Ising model on the honeycomb bilayer, with J₁, J₁′, J₂, W and h

The infinite honeycomb bilayer consists of the integer points (x, y, z) with z = 0 or 1 and x − y not divisible by 3, with metric R² = x² + xy + y² + z². Each site has a spin σ = ±1, and H = Σ J σᵢσⱼ + Σ W σᵢσⱼσₖ − Σ h σᵢ, counting each pair once, with couplings labelled by symmetry class. W acts on every image of the triangle (1,0,0), (2,0,0), (0,1,0) (3 per site).

class | R² | example | pairs per site
1 | 1 | (1,0,0) to (0,1,0), Δz = 0 | 3/2
1′ | 1 | (1,0,0) to (1,0,1), Δz = ±1 | 1/2
2 | 2 | (0,1,0) to (1,0,1) | 3/2

Bound the ground-state energy per site, E₀, for (J₁, J₁′, J₂, W, h) = (3, −3, 1, 1, 14), (12, 9, 2, 1, 33) and (4, 2, 2, 1, 20).

With spatial averages M = ⟨σ⟩, C = ⟨σᵢσⱼ⟩ and T = ⟨σᵢσⱼσₖ⟩, the energy per site is E = (3/2)J₁C₁ + (1/2)J₁′C₁′ + (3/2)J₂C₂ + 3WT − hM. An inequality that holds in every state of a small cluster can be averaged over all the cluster's symmetry images. That makes it a linear constraint on these moments in any configuration, periodic or not. Below, a, b, c, … are the values on a cluster's sites, in order, and brackets give the classes of their pairs. Each step adds a constraint that the last optimum violates, and minimizes E again. The steps were picked from a wider search, with the final certificate known.

For (3, −3, 1, 1, 14), E = −14M + (9/2)C₁ − (3/2)C₁′ + (3/2)C₂ + 3T. Term by term, E ≥ −49/2 at the moments (M, C₁, C₁′, C₂, T) = (1, −1, 1, −1, −1).
On the pair a (1,0,0), b (0,1,0) [in class 1], L₁ = ⟨(1−a)(1−b)⟩ = 1 − 2M + C₁ ≥ 0. It was −2 at the last optimum; now linear programming gives E ≥ −31/2 at (1, 1, 1, −1, −1).
On (0,1,0), (1,0,1) [in class 2], L₂ = ⟨(1−a)(1−b)⟩ = 1 − 2M + C₂ ≥ 0. It was −2; now E ≥ −25/2 at (1, 1, 1, 1, −1).
On the triangle a (1,0,0), b (2,0,0), c (0,1,0), add these lines, whose means follow the arrows:
  −(b + c) → −2M
  −(ab + ac) → −2C₁
  2abc → 2T
Over 2³ states the least sum is −2, so L₃ = 1 − M − C₁ + T ≥ 0. It was −2; now E ≥ −67/6 at (1/3, −1/3, 1, −1/3, −1).
On the centred triangle a (1,−1,0), b (1,0,0), c (2,0,0), d (0,1,0), add:
  −b → −M
  abc + abd + bcd → 3T
Over 2⁴ states the least sum is −2, so L₄ = 2 − M + 3T ≥ 0. It was −4/3; now E ≥ −10 at (1/2, 0, 1, 0, −1/2).
The certificate is E + 10 = (39/8)L₁ + (3/2)L₂ + (3/8)L₃ + (7/8)L₄ + (3/2)(1 − C₁′), in which no term is negative. From above, a search of periodic cells suggests σ = −1 only at (0,1,0), (2,1,0), (0,1,1), (2,1,1), with periods (2,2,0), (−2,4,0) (16-site cell). Per cell 12 of 24, 0 of 8 and 12 of 24 pairs are antiparallel, which matches the optimum, so E₀ = −10.
Relative to the ordering energy (a uniformly random configuration’s energy minus this one’s), 10, the gap went 145%, 55%, 25%, 12%, 0, and dropping one constraint reopens it to 95% (L₁), 15% (L₂), 5.0% (L₃) or 12% (L₄). For general couplings the multipliers are (3J₁ − 9J₂ − 3W + 3h)/8 on L₁, 3J₂/2 on L₂, (3h − 9J₁ − 9J₂ − 3W)/8 on L₃, (3J₁ + 3J₂ + 9W − h)/8 on L₄ and −J₁′/2 on (1 − C₁′). Varying J₁′ alone, the proof holds for J₁′ ≤ 0.

For (12, 9, 2, 1, 33), E = −33M + 18C₁ + (9/2)C₁′ + 3C₂ + 3T. With L₁ to L₄, E ≥ −55/2 at (0, −1, −1, −1, −2/3).
On (1,0,0), (0,1,0), (1,0,1) [ab in class 1; ac in 1′; bc in 2], ⟨(a+b+c)²⟩ = 3 + 2C₁ + 2C₁′ + 2C₂ ≥ 1, as the sum is odd, so L₅ = 1 + C₁ + C₁′ + C₂ ≥ 0. It was −2; now E ≥ −45/2 at (1/2, 0, −1, 0, −1/2).
On (1,0,0), (1,0,1) [in class 1′], L₆ = ⟨(1−a)(1−b)⟩ = 1 − 2M + C₁′ ≥ 0. It was −1; now E ≥ −43/2 at (0, −1, −1, 1, −2/3).
On the sites of L₃, add:
  b + c → 2M
  ab + ac → 2C₁
  2abc → 2T
Over 2³ states the least sum is −2, so L₇ = 1 + M + C₁ + T ≥ 0. It was −2/3; now E ≥ −213/10 at (1/5, −3/5, −3/5, 1/5, −3/5).
On the square a (1,0,0), b (0,1,0), c (1,0,1), d (0,1,1) [ab, cd in 1; ac, bd in 1′; ad, bc in 2], ⟨(a+b+c+d−1)²⟩ = 5 − 8M + 4C₁ + 4C₁′ + 4C₂ ≥ 1, so L₈ = 1 − 2M + C₁ + C₁′ + C₂ ≥ 0. It was −2/5; now E ≥ −201/10 at (1/5, −3/5, −3/5, 3/5, −3/5).
On a (1,−1,0), b (1,0,0), c (2,0,0), d (0,1,0), e (1,0,1), add:
  e − 2b → −M
  ab + bc + bd → 3C₁
  −2be → −2C₁′
  −(ae + ce + de) → −3C₂
  abc + abd + bcd → 3T
Over 2⁵ states the least sum is −4, so L₉ = 4 − M + 3C₁ − 2C₁′ − 3C₂ + 3T ≥ 0. It was −2/5; now E ≥ −79/4 at (1/4, −1/2, −1/2, 1/2, −7/12).
The certificate is E + 79/4 = (39/4)L₁ + (1/8)L₄ + (5/8)L₆ + (45/8)L₈ + (7/8)L₉. Take σ = −1 only where 2x − 5y − 6z ≡ 1, 2, 5, 13, 16, 17 mod 24 (32-site cell). Per cell 36 of 48, 12 of 16 and 12 of 48 pairs are antiparallel, which matches the optimum, so E₀ = −79/4.
Relative to the ordering energy, 79/4, the gap went 39%, 14%, 8.9%, 7.8%, 1.8%, 0, and dropping one constraint reopens it to 73% (L₁), 0.63% (L₄), 2.1% (L₆), 7.8% (L₈) or 1.8% (L₉). As T = −7/12 − (1/4)L₁ + (7/24)L₄ − (1/24)L₆ + (1/8)L₈ + (1/24)L₉, any configuration within ε of E₀ has −7/12 − (1/15)ε ≤ T ≤ −7/12 + (7/3)ε.

For (4, 2, 2, 1, 20), E = −20M + 6C₁ + C₁′ + 3C₂ + 3T. With L₁ to L₉, E ≥ −23/2 at (1/2, 0, 0, 0, −1/2).
On the sites of L₉, add:
  −(a + c + d) − 2(b + e) → −7M
  be → C₁′
  ae + ce + de → 3C₂
  abc + abd + bcd → 3T
Over 2⁵ states the least sum is −4, so L₁₀ = 4 − 7M + C₁′ + 3C₂ + 3T ≥ 0. It was −1; now E ≥ −53/5 at (3/5, 1/5, 1/5, 1/5, −1/5).
On a cluster of 16 sites, optimized weights (not listed), checked on all 2¹⁶ states, give L₁₁ = 102 − 179M − 14C₁ + 21C₁′ + 63C₂ + 63T ≥ 0. It was −4; now E ≥ −158/15 at (8/15, 1/15, 1/15, 1/15, −8/45).
The certificate is E + 158/15 = (187/30)L₁ + (13/20)L₁₀ + (1/60)L₁₁. Take σ = −1 only where x − y + 3z ≡ 2 mod 6 (8-site cell). Per cell 6 of 12, 2 of 4 and 6 of 12 pairs are antiparallel, and the moments are (1/2, 0, 0, 0, −1/6), so −158/15 ≤ E₀ ≤ −21/2. The gap, (1/60)·2 = 1/30, comes from L₁₁ = 2. The search did not close it.
Relative to the ordering energy, 21/2, the gap went 9.5%, 0.95%, 0.32%, and dropping one constraint widens it to 54% (L₁), 4.2% (L₁₀) or 0.95% (L₁₁). The simpler choice of σ = −1 only where x − y − z ≡ 2 mod 3 (4-site cell) has moments (1/2, 0, 0, 0, 1/2), so the certificate's nonzero terms are L₁₀ = 2 and L₁₁ = 44, and it lies (13/20)·2 + (1/60)·44 = 61/30 above the lower bound.

The searches whose results were kept took 1 s.